Three spin-½ fermions on a ring with a barrier

Three spin-½ fermions (ħ = m = 1) move in the continuum on a ring of circumference 6, with −3 ≤ x ≤ 3, in the potential v(x) = 0.2χ[−0.25, 0.25], where χ is 1 on its interval and 0 elsewhere. They have the Rydberg-dressed repulsion w(r) = 2/[1 + r⁶] along the chord r = (6/π)|sin(πΔx/6)|. E is the lowest doublet without flux. What does a flux Φ of half a quantum do?

Bounds, including those on w and one-particle levels, are rounded outwards (lower ones down, upper ones up). Gaps come from the printed numbers.

The lowest one-particle levels are:
Φ | orbital | free wavenumber | energy to first order in v | certified at least
0 | 1 | 0 | 0 + 0.017 | 0.015
0 | 2, 3 | ±(1/3)π | 0.548 + 0.017 ± 0.016 | 0.549, 0.580
0 | 4, 5 | ±(2/3)π | 2.193 + 0.017 ± 0.014 | 2.196, 2.224
½ | 1, 2 | ±(1/6)π | 0.137 + 0.017 ± 0.016 | 0.137, 0.168
½ | 3, 4 | ±(1/2)π | 1.234 + 0.017 ± 0.015 | 1.235, 1.265
Dropping w gives E ≥ 2 × 0.015 + 0.549 = 0.579, and w ≥ w(6/π) ≥ 0.040 for each of three pairs raises that to 0.699.

A preliminary trial state gives E ≤ 1.99. Bazley's inequality w ≥ P[P(w + c)⁻¹P]⁻¹P − c holds for any projection P and shift c > 0. If P keeps the orbital products with energy under the cutoff 1.99 + 3c, all others stay at or above 1.99, and a finite matrix gives the bound. Projected singly, the pairs in the orbitals (1,1,2), even or odd under exchange, would trade means for harmonic means:
pair | number | ⟨w⟩ | 1/⟨1/(w + 0.2)⟩ − 0.2
(1,1) even | 1 | 0.764 | 0.263
(1,2) odd | 1.5 | 0.763 − 0.535 ≈ 0.228 | 0.110
(1,2) even | 0.5 | 0.763 + 0.535 ≈ 1.298 | 0.698
First order is about 0.579 + 0.764 + 1.5 × 0.228 + 0.5 × 1.298 ≈ 2.334. The cutoff 2.59 keeps ten doublets and gives 1.597. The best trial state's main configurations in the first eight orbitals have these uncertified weights.
orbitals | energy | in that matrix's lowest state | in the best trial state
(1,1,2) | 2 × 0.015 + 0.549 = 0.579 | 0.8865 | 0.8401
(2,3,3) | 0.549 + 2 × 0.580 = 1.709 | 0.1110 | 0.0957
(1,2,5) | 0.015 + 0.549 + 2.224 = 2.788 | left out | 0.0267
(1,3,4) | 0.015 + 0.580 + 2.196 = 2.791 | left out | 0.0266
(3,4,5) | 0.580 + 2.196 + 2.224 = 5.000 | left out | 0.0031
(1,2,3) | 0.015 + 0.549 + 0.580 = 1.144 | 0.0024 | 0.0024
(2,4,4) | 0.549 + 2 × 2.196 = 4.941 | left out | 0.0014
all others | – | 0.0001 | 0.0040

Rayleigh–Ritz gives upper bounds, and gaps are relative to w's effect, 1.40.
c | cutoff | states | lower | upper | gap | time
0.2 | 2.59 | 10 | 1.59 | 2.17 | 41% | 50 ms
1 | 4.99 | 35 | 1.937 | 2.020 | 5.9% | 50 ms
3 | 10.99 | 120 | 1.9790 | 1.9853 | 0.45% | 80 ms
7 | 22.99 | 378 | 1.98327 | 1.98374 | 0.034% | 0.18 s
15 | 46.99 | 1092 | 1.983593 | 1.983622 | 0.0021% | 1.2 s
So 1.983593 ≤ E ≤ 1.983622. The trial state has ⟨Σw⟩ ≈ 1.13 and largest natural occupations 1.741, 0.969, 0.224, 0.033.

The same method encloses the other states.
state | bound without w | main orbitals and weight | lower | upper | minus E
lowest quartet at Φ = 0 | 1.144 | (1,2,3), 98% | 2.0868212 | 2.0868235 | [0.1031992, 0.1032305]
lowest doublet at Φ = ½ | 0.442 | (1,1,2), 83% | 1.850216 | 1.850245 | [−0.133406, −0.133348]
lowest quartet at Φ = ½ | 1.540 | (1,2,3), 98% | 2.4785159 | 2.4785178 | [0.4948939, 0.4949248]
The flux lowers the ground state by between 0.133348 and 0.133406. The ground state is a doublet at both fluxes.

Other repulsions give:
w | ground state at Φ = 0 | at Φ = ½ | shift
0.2/[1 + r⁶] | doublet [0.75065, 0.75066] | doublet [0.61540, 0.61541] | [−0.13526, −0.13524]
0.5/[1 + r⁶] | doublet [0.99152, 0.99155] | doublet [0.85750, 0.85752] | [−0.13405, −0.13400]
1/[1 + r⁶] | doublet [1.35755, 1.35761] | doublet [1.22443, 1.22449] | [−0.13318, −0.13306]
3/[1 + r⁶] | quartet [2.50263, 2.50267] | doublet [2.37120, 2.37156] | [−0.13147, −0.13107]